Closed-form bounds for a benzenoid C₃₄H₂₀ hydrocarbon of eight rings in the Hubbard model

The molecule is C₃₄H₂₀, with the SMILES c1ccc2c(c1)ccc1c2ccc2ccc3ccc4ccc5c6ccccc6ccc5c4c3c21. Its 34 carbons, numbered in that order, have one π orbital each, and the 41 bonds are 1–2–3–4–5–6, 7–8–…–34, 1–6, 4–10, 5–7, 9–34, 13–34, 16–33, 19–32, 22–31 and 23–28. The Hamiltonian is H = −t Σ hᵢⱼ + U Σ nᵢ↑nᵢ↓, where hᵢⱼ = Σσ (c†ᵢσ cⱼσ + h.c.) hops along a bond. Here t = 1 and U = 1, so energies are in units of t.

We bracket E₀, the lowest energy of this finite lattice model with 34 π electrons, from the bond graph and its spectrum. Working figures are rounded, while bounds come from interval arithmetic.

Bounds are rounded outwards (lower ones down, upper ones up), and working figures to the nearest. Gaps and percentages come from the printed bounds.

The graph is bipartite, with the 17 atoms 1, 3, 5, 8, 10, 12, 14, 16, 18, 20, 22, 24, 26, 28, 30, 32 and 34 on one sublattice and 17 on the other, so by Lieb's theorem the ground state has spin 0. Its adjacency matrix A has no zero eigenvalues, and the eigenvalues are ±x, where y = x² solves y¹⁷ − 41y¹⁶ + 758y¹⁵ − … − 3025 = 0. So x = 2.6039, 2.4506, 2.2752, 2.0470, 1.8018, 1.6180, 1.5707, 1.4512, 1.3608, 1.3104, 1.1612, 1, 0.8999, 0.8473, 0.6180, 0.5915 and 0.4825. Dropping the repulsion gives E₀ ≥ −2Σx ≥ −48.181.

Langer and Mattis's bound splits H − 8.5 by spin, into two copies of Tσ + 0.25Σsᵢ(nᵢσ − ½), where Tσ is one spin's hopping and sᵢ = 2nᵢ,−σ − 1 = ±1 is conserved. With s the diagonal matrix of those signs, each is at least −½tr√(A² + 0.0625 − 0.25(As + sA)). Changing sign on one sublattice reverses only the last term, so by concavity it can be dropped:
E₀ ≥ 8.5 − tr√(A² + 0.0625) ≈ 8.5 − 2(2.6159 + 2.4633 + 2.2889 + 2.0622 + 1.8191 + 1.6372 + 1.5905 + 1.4726 + 1.3836 + 1.3340 + 1.1878 + 1.0308 + 0.9340 + 0.8834 + 0.6667 + 0.6422 + 0.5434) = −40.6112, and the certified bound is E₀ ≥ −40.612.

Counting closed walks avoids the eigenvalues. From tr A² = 82, Jensen's inequality gives E₀ ≥ 8.5 − 34√(41/17 + 0.0625) ≥ −44.982. The graph has 41 bonds, 62 two-bond paths, 96 three-bond paths, 14 three-armed stars and eight 6-cycles, so tr A⁴ = 2×41 + 4×62 = 330 and tr A⁶ = 2×41 + 12×62 + 6×96 + 12×14 + 12×8 = 1666. The Gauss rule with these moments of y = x² has nodes at the roots of 281y² − 1849y + 1732, 1.1312 and 5.4489, with weights 23.9160 and 10.0840. It can only overestimate √(y + 0.0625), whose fourth derivative is negative, so E₀ ≥ −41.304, which recovers 84% of the 4.370 that Jensen lost.

From above, the free determinant has double occupancy 1/4 on each atom, so E₀ ≤ 8.5 − 2Σx ≤ −39.680.

The free determinant Φ can also be mixed with Σ(nᵢ↑ − ½)(nᵢ↓ − ½)Φ. Φ's bond orders pᵢⱼ = (sign A)ᵢⱼ are 0.619 (1–2), 0.711 (1–6), 0.706 (2–3), 0.584 (3–4), 0.537 (4–5), 0.473 (4–10), 0.570 (5–6), 0.517 (5–7), 0.759 (7–8), 0.530 (8–9), 0.563 (9–10), 0.499 (9–34), 0.549 (10–11), 0.742 (11–12), 0.536 (12–13), 0.528 (13–14), 0.555 (13–34), 0.753 (14–15), 0.530 (15–16), 0.555 (16–33) and 0.506 (32–33) up to symmetry. Before rounding, they have Σp⁴ = 5.750 over all pairs and Σp³ = 8.916 over bonds. By Wick's theorem the new state has norm² v = (34 + 2×5.750)/16 = 2.844, and lies (48.180 + 2×8.916)/(4v) = 5.803 above Φ. This two-state mixture has about −39.680 + 2.9015 − √(2.9015² + v), and gives E₀ ≤ −40.134.

With the two-state mixture, −40.612 ≤ E₀ ≤ −40.134, a gap of 1.2% of that state's binding energy from separate atoms. The ground state is also a trial state at any other U′, with energy E₀ + (U′ − 1)D, where D = Σ⟨nᵢ↑nᵢ↓⟩. Langer and Mattis's bound is −48.181 at U′ = 0 and −34.697 at U′ = 2, so (−34.697 + 40.134)/1 ≤ D ≤ (−40.134 + 48.181)/1. The mean double occupancy D/34 therefore lies between 0.159 and 0.237.